Consistent marginals for the spin-(1, 2) Heisenberg chain with biquadratic exchange

Each cell n ∈ ℤ has spins aₙ and bₙ of lengths 1 and 2 (ħ = 1), and

H = Σₙ [aₙ·bₙ + bₙ·aₙ₊₁ + 0.2 [(aₙ·bₙ)² + (bₙ·aₙ₊₁)²]].

Bound the ground-state energy per cell, e, by requiring a cluster's density matrix to look translation invariant.

Gaps and percentages come from the printed, rounded numbers.

On the consecutive sites a₁, b₁, a₂, b₂ (written a₁…b₂), sharing each term equally among its copies gives

K = (1/2) (a₁·b₁ + a₂·b₂) + b₁·a₂ + (1/10) [(a₁·b₁)² + (a₂·b₂)²] + (1/5) (b₁·a₂)²,

whose translates add up to H. The lowest sectors of K begin at −2.007 for total spin 1 (7 multiplets), −2.2124 for 2 (9) and −2.030 for 3 (8). So e ≥ −2.2124 (bounds are verified and rounded outwards). Averaged over translations, the true state has the same reduced density matrix (marginal) on a₁b₁ and a₂b₂, and minimizing ⟨K⟩ under that condition raises the bound to −2.1737. To see what matters, each row below requires one more operator to have the same mean on all its copies in the cluster. Each was picked for its gain and simplicity, from up to 13 tried at that step.

operator | copies' means in the previous optimal density matrix | e ≥ | part of the full gain so far
aₙ·bₙ | −2.87, −2.33 | −2.1738 | 99.7%

The multipliers of these conditions add terms that cancel between translates. Rounded, they give the certificate

K′ = 0.4 a₁·b₁ + 0.6 a₂·b₂ + b₁·a₂ + 0.1 (a₁·b₁)² + 0.1 (a₂·b₂)² + 0.2 (b₁·a₂)².

The lowest sectors of K′ begin at −1.942 for total spin 1, −2.1763 for 2 and −2.146 for 3. So e ≥ −2.1763. The last row's −2.1738 uses the multipliers before rounding, and the full −2.1737 uses all the conditions, in separate certificates.

Matrix-product states of bond dimension χ give e ≤ −2.1442 (χ = 2), −2.1477 (χ = 4) and −2.1484 (χ = 8 to 32). The best product state found has −1.6000, so the correlation energy is about 0.5484. The table's three lower bounds impose no condition, equal means for the terms of H, and equal marginals. The gap from the third to −2.1484 is given relative to the correlation energy.

best cluster tried of each length | states | no condition | terms of H | marginals | gap | time
b₁a₂b₂ | 75 | −2.179 | −2.179 | −2.179 | 5.6% | 0.08 s
a₁…b₂ | 225 | −2.2124 | −2.1737 | −2.1737 | 4.6% | 0.2 s
b₁…b₃ | 1125 | −2.164 | −2.164 | −2.163 | 2.7% | 0.5 s
a₁…b₃ | 3375 | −2.189 | −2.161 | −2.1525 | 0.75% | 1 s
a₁…a₄ | 10125 | −2.216 | −2.1583 | −2.1503 | 0.35% | 9 s

Hence −2.1503 ≤ e ≤ −2.1484. The lower bound comes from the marginals on a₁…a₄, by a separate certificate that is not printed. On a₁…a₄, operators outside H close 81% of the gap left at −2.1583.

uncertified mean | optimum on 4 spins | on 7 | trial state
aₙ·bₙ | −2.451 | −2.400 | −2.395
bₙ·aₙ₊₁ | −2.458 | −2.400 | −2.395
(aₙ·bₙ)² | 6.827 | 6.626 | 6.602
(bₙ·aₙ₊₁)² | 6.849 | 6.626 | 6.602

The optimum has entropy 2.58 bits on a₁…b₂ but 2.64 on a₁b₁, a drop that no translation-invariant state can have. On a₁…a₄ the drop is 0.040 bits.

With coefficient g on O = (aₙ·bₙ)² + (bₙ·aₙ₊₁)², equal marginals within a₁…b₃ and freshly optimized trial states with χ ≤ 16 give:

g | e ≥ | e ≤ | product state | gap | ⟨O⟩ at the optimum | in the trial state
0.1 | −3.514 | −3.500 | −2.800 | 2.0% | 13.858 | 13.765
0.2 | −2.1525 | −2.1484 | −1.6000 | 0.75% | 13.300 | 13.204
0.3 | −1.239 | −1.221 | −0.400 | 2.2% | 5.019 | 5.349
0.4 | −0.769 | −0.718 | 0.800 | 3.4% | 4.444 | 4.769
0.6 | 0.052 | 0.164 | 2.400 | 5.0% | 3.840 | 4.126